Ising model on the maple-leaf lattice, with J₁, J₁′, J₁″, J₂′ and J₃

The infinite maple-leaf lattice consists of the integer points (x, y) with x + 3y not divisible by 7, with metric R² = x² + xy + y². Each site has a spin σ = ±1, and H = Σ J σᵢσⱼ, counting each pair once, with couplings labelled by symmetry class.

class | R² | example | pairs per site
1 | 1 | (1,0) to (2,0) | 1
1′ | 1 | (1,0) to (0,1) | 1
1″ | 1 | (0,1) to (1,1) | 1/2
2′ | 3 | (2,0) to (0,1) | 1
3 | 4 | (1,0) to (3,0) | 1

Bound the ground-state energy per site, E₀, for (J₁, J₁′, J₁″, J₂′, J₃) = (5, −1, −3, 1, 3), (5, 3, −4, 1, −1), (12, 3, 6, 2, 1), (10, 3, 5, 4, 1) and (8, −1, −1, −2, −1).

With spatial averages C = ⟨σᵢσⱼ⟩, the energy per site is E = J₁C₁ + J₁′C₁′ + (1/2)J₁″C₁″ + J₂′C₂′ + J₃C₃. An inequality that holds in every state of a small cluster can be averaged over all the cluster's symmetry images. That makes it a linear constraint on these moments in any configuration, periodic or not. Below, a, b, c, … are the values on a cluster's sites, in order, and brackets give the classes of their pairs. Each step adds a constraint that the last optimum violates, and minimizes E again. The steps were picked from a wider search, with the final certificate known.

For (5, −1, −3, 1, 3), E = 5C₁ − C₁′ − (3/2)C₁″ + C₂′ + 3C₃. Term by term, E ≥ −23/2 at the moments (C₁, C₁′, C₁″, C₂′, C₃) = (−1, 1, 1, −1, −1).
On the equilateral triangle a (1,0), b (0,1), c (1,1) [ac in class 1; ab in 1′; bc in 1″], ⟨(a−b+c)²⟩ = 3 + 2C₁ − 2C₁′ − 2C₁″ ≥ 1, as the sum is odd, so L₁ = 1 + C₁ − C₁′ − C₁″ ≥ 0. It was −2 at the last optimum; now linear programming gives E ≥ −19/2 at (−1, −1, 1, −1, −1).
On the right triangle a (2,0), b (0,1), c (0,2) [bc in 1; ab in 2′; ac in 3], (a+b+c)² ≥ 1 gives L₂ = 1 + C₁ + C₂′ + C₃ ≥ 0. It was −2; now E ≥ −15/2 at (−1, −1, 1, 1, −1).
On (1,0), (2,0), (3,0) [ab in 1; bc in 1′; ac in 3], (a+b+c)² ≥ 1 gives L₃ = 1 + C₁ + C₁′ + C₃ ≥ 0. It was −2; now E ≥ −13/2 at (−1, 1, −1, 1, −1).
On (1,0), (2,0), (0,1) [ab in 1; ac in 1′; bc in 2′], (a+b−c)² ≥ 1 gives L₄ = 1 + C₁ − C₁′ − C₂′ ≥ 0. It was −2; now E ≥ −31/6 at (−1/3, 1/3, 1/3, 1/3, −1).
The certificate is E + 31/6 = (3/2)L₁ + (5/3)L₂ + (7/6)L₃ + (2/3)L₄ + (1/6)(1 + C₃), in which no term is negative. From above, a search of periodic cells suggests σ = −1 only where 2x − y ≡ 1, 6, 9, 10, 11, 12 mod 14 (12-site cell). Per cell 8 of 12, 4 of 12, 2 of 6, 4 of 12 and 12 of 12 pairs are antiparallel, which matches the optimum, so E₀ = −31/6.
Relative to the ordering energy (a uniformly random configuration’s energy minus this one’s), 31/6, the gap went 123%, 84%, 45%, 26%, 0, and dropping one constraint reopens it to 26% (L₁), 65% (L₂), 45% (L₃) or 26% (L₄). For general couplings the multipliers are −J₁″/2 on L₁, (J₁ − J₁′ + J₁″ + 2J₂′)/3 on L₂, (2J₁ + 4J₁′ − J₁″ − 2J₂′)/6 on L₃, (J₁ − J₁′ + J₁″ − J₂′)/3 on L₄ and (6J₃ − 4J₁ − 2J₁′ − J₁″ − 2J₂′)/6 on (1 + C₃). Varying J₁′ alone, the proof holds for −11/4 ≤ J₁′ ≤ −1/2.

For (5, 3, −4, 1, −1), E = 5C₁ + 3C₁′ − 2C₁″ + C₂′ − C₃. With L₁ to L₄, E ≥ −12 at (−1, −1, 1, −1, 1).
On (1,0), (2,0), (1,1) [all pairs in class 1], (a+b+c)² ≥ 1 gives L₅ = 1 + 3C₁ ≥ 0. It was −2; now E ≥ −26/3 at (−1/3, −1, 1, −1, 1).
On the sites of L₁, (a+b−c)² ≥ 1 gives L₆ = 1 − C₁ + C₁′ − C₁″ ≥ 0. It was −2/3; now E ≥ −22/3 at (−1/3, −1, 1/3, −1, 1).
On the sites of L₄, (a+b+c)² ≥ 1 gives L₇ = 1 + C₁ + C₁′ + C₂′ ≥ 0. It was −4/3; now E ≥ −6 at (−1/3, −1, 1/3, 1/3, 1).
The certificate is E + 6 = 2L₅ + 2L₆ + L₇ + (1 − C₃). Take σ = +1 only where x − 4y ≡ 1, 3, 4, 6, 12, 16 mod 21 (18-site cell). Per cell 12 of 18, 12 of 18, 0 of 9, 12 of 18 and 0 of 18 pairs are antiparallel, and the moments are (−1/3, −1/3, 1, −1/3, 1), so E₀ = −6.
Relative to the ordering energy, 6, the gap went 100%, 44%, 22%, 0, and dropping one constraint reopens it to 67% (L₅), 22% (L₆) or 22% (L₇). The simpler choice of σ = −1 only where 2x − y ≡ 1, 2, 5, 6, 10, 11 mod 14 (12-site cell) has moments (−1/3, −1, 1/3, 1/3, 1/3), so the certificate's nonzero term is 1 − C₃ = 2/3, and it lies 2/3 above the lower bound.

For (12, 3, 6, 2, 1), E = 12C₁ + 3C₁′ + 3C₁″ + 2C₂′ + C₃. With L₁ to L₇, E ≥ −9 at (−1/3, −1, −1, 1/3, 1/3).
On the sites of L₁, (a+b+c)² ≥ 1 gives L₈ = 1 + C₁ + C₁′ + C₁″ ≥ 0. It was −4/3; now E ≥ −23/3 at (−1/3, 1/3, −1, −1, 1/3).
On (2,0), (0,1), (1,1) [ac in 1; bc in 1″; ab in 2′], (a+b+c)² ≥ 1 gives L₉ = 1 + C₁ + C₁″ + C₂′ ≥ 0. It was −4/3; now E ≥ −7 at (−1/3, −1/3, −1/3, −1/3, −1/3).
On a (0,−2), b (1,−2), c (2,−2), d (−1,−1), e (0,−1), f (1,−1), g (2,−1), k (−2,0), l (−1,0), m (1,0), o (2,0), p (−2,1), r (−1,1), s (0,1), t (1,1), u (−2,2), v (−1,2), w (0,2), add these lines, whose means follow the arrows:
  6(be + dl + fg + mt + pr + sv) + 3(ab + ae + cf + cg + dk + kl + mo + ot + pu + ru + sw + vw) → 72C₁
  4(ef + el + fm + lr + ms + rs) + 3(ad + bc + go + kp + tw + uv) → 42C₁′
  6(bf + de + gm + lp + rv + st) → 36C₁″
  4(bd + bg + dp + gt + pv + tv) + 3(af + cm + ek + lu + os + rw) → 42C₂′
  2(bl + dr + eg + ft + mv + ps) → 12C₃
Over 2¹⁸ states the least sum is −60, so L₁₀ = 10 + 12C₁ + 7C₁′ + 6C₁″ + 7C₂′ + 2C₃ ≥ 0. It was −4/3; now E ≥ −61/9 at (−1/3, −1/9, −5/9, −1/9, −5/9).
The certificate is E + 61/9 = (2/3)L₂ + (22/9)L₅ + (11/6)L₈ + (1/6)L₉ + (1/6)L₁₀. Take σ = −1 only where 4x + 5y ≡ 1, 2, 4, 5, 8, 11, 16, 17, 18, 19, 24, 27, 30, 31, 33, 34, 36, 41 mod 42 (36-site cell). Per cell 24 of 36, 20 of 36, 14 of 18, 20 of 36 and 28 of 36 pairs are antiparallel, which matches the optimum, so E₀ = −61/9.
Relative to the ordering energy, 61/9, the gap went 33%, 13%, 3.3%, 0, and dropping one constraint reopens it to 66% (L₅), 16% (L₈), 1.3% (L₉) or 3.3% (L₁₀). Dropping just L₂ costs nothing. For general couplings the multipliers are (J₁″ + 8J₃ − 2J₁′ − 2J₂′)/6 on L₂, (6J₁ − 4J₁′ − J₁″ − 4J₂′ − 2J₃)/18 on L₅, (7J₁″ + 14J₃ − 2J₁′ − 14J₂′)/12 on L₈, (5J₁″ + 2J₂′ − 10J₁′ − 2J₃)/12 on L₉ and (2J₁′ − J₁″ + 2J₂′ − 2J₃)/12 on L₁₀. Varying J₃ alone, the proof holds for 1/2 ≤ J₃ ≤ 2. Below 1/2 the structure is beaten by σ = −1 only where 4x + 5y ≡ 1, 2, 4, 9, 10, 11, 12, 17, 19, 20, 22, 27 mod 28 (24-site cell), with moments (−1/3, −1/3, −1/3, −1/3, 1/3). Above 2 it is beaten by σ = −1 only where x − 4y ≡ 1, 2, 4, 5, 8, 11, 16, 17, 20 mod 21 (18-site cell), with moments (−1/3, 1/3, −1, 1/3, −1).

For (10, 3, 5, 4, 1), E = 10C₁ + 3C₁′ + (5/2)C₁″ + 4C₂′ + C₃. With L₁ to L₁₀, E ≥ −77/12 at (−1/3, −1/6, −1/6, −1/2, −1/6).
The certificate is E + 77/12 = (3/8)L₂ + (71/48)L₅ + (13/16)L₇ + (5/8)L₉ + (5/16)L₁₀. Take σ = −1 only where 8x + 3y ≡ 1, 2, 5, 9, 10, 11, 15, 16, 20, 22, 24, 25, 31, 32, 34, 36, 40, 41, 45, 46, 47, 51, 54, 55 mod 56 (48-site cell). Per cell 32 of 48, 28 of 48, 14 of 24, 36 of 48 and 28 of 48 pairs are antiparallel, which matches the optimum, so E₀ = −77/12.
Relative to the ordering energy, 77/12, dropping one constraint reopens the gap to 3.9% (L₂), 40% (L₅), 7.7% (L₇), 6.5% (L₉) or 6.5% (L₁₀). As C₁′ = −1/6 − (1/4)L₂ − (5/24)L₅ + (1/8)L₇ − (3/4)L₉ + (1/8)L₁₀, any configuration within ε of E₀ has −1/6 − (6/5)ε ≤ C₁′ ≤ −1/6 + (2/5)ε.

For (8, −1, −1, −2, −1), E = 8C₁ − C₁′ − (1/2)C₁″ − 2C₂′ − C₃. With L₁ to L₁₀, E ≥ −35/6 at (−1/3, −1/3, 1, 1, 1).
On the sites of L₂, (b+c−a)² ≥ 1 gives L₁₁ = 1 + C₁ − C₂′ − C₃ ≥ 0. It was −4/3; now E ≥ −9/2 at (−1/3, −1/3, 1, 1, −1/3).
On the sites of L₉, (a−b+c)² ≥ 1 gives L₁₂ = 1 + C₁ − C₁″ − C₂′ ≥ 0. It was −4/3; now E ≥ −25/6 at (−1/3, 1/3, 1/3, 1/3, 1/3).
On the sites of L₁₀, add:
  6(be + dl + fg + mt + pr + sv) + 3(ab + ae + cf + cg + dk + kl + mo + ot + pu + ru + sw + vw) → 72C₁
  −3(ad + bc + go + kp + tw + uv) − 4(ef + el + fm + lr + ms + rs) → −42C₁′
  −4(bf + de + gm + lp + rv + st) → −24C₁″
  −3(af + cm + ek + lu + os + rw) − 4(bd + bg + dp + gt + pv + tv) → −42C₂′
  −4(bl + dr + eg + ft + mv + ps) → −24C₃
Over 2¹⁸ states the least sum is −60, so L₁₃ = 10 + 12C₁ − 7C₁′ − 4C₁″ − 7C₂′ − 4C₃ ≥ 0. It was −4/3; now E ≥ −49/12 at (−1/3, 1/6, 1/6, 1/2, 1/6).
The certificate is E + 49/12 = (9/16)L₄ + (91/48)L₅ + (3/4)L₁₁ + (1/4)L₁₂ + (1/16)L₁₃. Take σ = −1 only where 8x + 3y ≡ 1, 2, 3, 5, 8, 11, 12, 13, 18, 19, 22, 24, 32, 34, 37, 38, 43, 44, 45, 48, 51, 53, 54, 55 mod 56 (48-site cell). Per cell 32 of 48, 20 of 48, 10 of 24, 12 of 48 and 20 of 48 pairs are antiparallel, which matches the optimum, so E₀ = −49/12.
Relative to the ordering energy, 49/12, the gap went 43%, 10%, 2.0%, 0, and dropping one constraint reopens it to 9.0% (L₄), 67% (L₅), 18% (L₁₁), 6.1% (L₁₂) or 2.0% (L₁₃). The simpler choice of σ = −1 only where 2x − y ≡ 1, 3, 4, 5, 8, 12, 16, 20, 23, 25, 26, 27 mod 28 (24-site cell) has moments (−1/3, 1/6, 0, 1/2, 1/6), so the certificate's nonzero terms are L₁₂ = 1/6 and L₁₃ = 2/3, and it lies (1/4)·(1/6) + (1/16)·(2/3) = 1/12 above the lower bound.

The searches whose results were kept took 0.5 s.